The head of the 1 ← 0 band of ²⁷Al¹²C⁺

For the ³Σ⁻ state of ²⁷Al¹²C⁺, with electron spin ignored, let ρ = r/(1.969 Å) > 0 be the scaled bond length and z = 1 − 1/ρ. At rotational quantum number J, in cm⁻¹,

H_J = 0.5235(−d²/dρ² + J(J + 1)/ρ²) + V, V = 139300z² − 324000z³ − 130000z⁴ + 277000z⁵ + 3600000z⁶.

The constant B = 0.5235 belongs to the reduced mass 8.3059 u. V was fitted to B3LYP/def2-TZVPP energies from 1.75 to 2.41 Å (rms error 2 cm⁻¹ about its unrounded minimum) and made to keep a single well outside that range; the rounded numbers define H_J.

Its eigenvalues are E(v, J), v = 0, 1, …. The R branch has lines R(J) = E(1, J + 1) − E(0, J). Find a J at which they stop rising and turn back, and prove it. All claims are about this model, not about experiment.

Bounds, including derived ones, are rounded outwards (lower ones down, upper ones up). Widths come from the rounded bounds, not all of which are printed.

An uncertified grid solution has rotational constants B₀ = 0.51836 and B₁ = 0.50774. With m = J + 1 the lines are then near 517.33 + 1.0261m − 0.01062m², highest at J ≈ 47.3. The centrifugal term −4Dm³, with D = 0.5235²/139300 = 1.97×10⁻⁶, moves this to 45.0, and the grid's own lines peak at J = 43. A proof needs opposite signs for

R(43) − R(42) = E(1, 44) − E(1, 43) − E(0, 43) + E(0, 42),
R(44) − R(43) = E(1, 45) − E(1, 44) − E(0, 44) + E(0, 43).

Upper bounds alone decide neither. Sharp lower bounds up to v = 1 need a rough one on v = 2. Sturm's theorem gives V ≥ 65700(z + 0.001)² − 1 on z < 1. This Kratzer potential has the exact levels 65700·1.001²·(1 − g/n²) − 1, with g = 65700/0.5235 = 125501.433 and n = v + ½ + √(g + (J + ½)²). Hence E(2, 42) ≥ 1832.9 (n = 359.302022), E(2, 43) ≥ 1875.8 (n = 359.422516), E(2, 44) ≥ 1919.7 (n = 359.545771) and E(2, 45) ≥ 1964.5 (n = 359.671783).

At J = 44, the 2 functions ρ^(489.4 + k) exp(−480ρ), k = 0, 1, have Ritz values θ = 1285.7, 1782.7, rounded up. The residuals (H − θᵢ)φᵢ of the Ritz vectors have the Gram matrix

G ≈ [671.1, −314.6; −314.6, 2393].

The distances to 1919.7 are d = 634.0, 137.0. Lehmann's lower bounds are the eigenvalues of the matrix form of Temple's formula,

θᵢδᵢⱼ − Gᵢⱼ/√(dᵢdⱼ) ≈ [1284.6, 1.1; 1.1, 1765.2],

namely E(0, 44) ≥ 1284.5 and E(1, 44) ≥ 1765.2.

The table's first two rows take their upper bounds from ρ^489.4 to ρ^490.4, times exp(−480ρ), and each later row adds one power at either end. Widths of enclosures are relative to 2B = 1.047, the spacing of lines near the band's origin. Bounds that are not printed are kept to 7 decimals. Lehmann's times leave out optimizing the Kratzer potential and the exponents.

lower bounds | width of E(0, 44) | width of E(1, 44) | R(43) − R(42) | R(44) − R(43) | time
Kratzer | 7920% | 21000% | [−303, 303] | [−303, 303] | 200 ms
Lehmann, 2 functions | 115% | 1670% | [−19, 19] | [−19, 19] | 20 ms
Lehmann, 4 functions | 3.0% | 1610% | [−17, 18] | [−17, 17] | 20 ms
Lehmann, 6 functions | 0.48% | 14% | [−0.14, 0.17] | [−0.17, 0.14] | 30 ms
Lehmann, 8 functions | 0.0034% | 1.3% | [−0.002, 0.025] | [−0.031, 0.000] | 30 ms
Lehmann, 10 functions | 6.7×10⁻⁵% | 0.095% | [0.0110, 0.0130] | [−0.0158, −0.0136] | 40 ms
Lehmann, 12 functions | 1.9×10⁻⁵% | 0.0016% | [0.011992, 0.012024] | [−0.014690, −0.014651] | 50 ms

Both signs are first decided with 10 functions. The last row gives

J | E(0, J) | E(1, J + 1) | R(J)
42 | [1196.3705149, 1196.3705150] | [1737.096864, 1737.096878] | [540.7263490, 540.7263631]
43 | [1240.2961494, 1240.2961495] | [1781.034505, 1781.034522] | [540.7383555, 540.7383726]
44 | [1285.2112971, 1285.2112973] | [1825.934980, 1825.935001] | [540.7236827, 540.7237039]

So the R branch of ²⁷Al¹²C⁺ turns back at J = 43, about 23.4 cm⁻¹ above the band's origin. The rigid estimate 47.3 is 4 lines too late, and the corrected one, 45.0, is 2 lines too late.

Gaps and ratios use the printed bounds unless stated. Intermediate decimals and uncertified values are each rounded from full precision.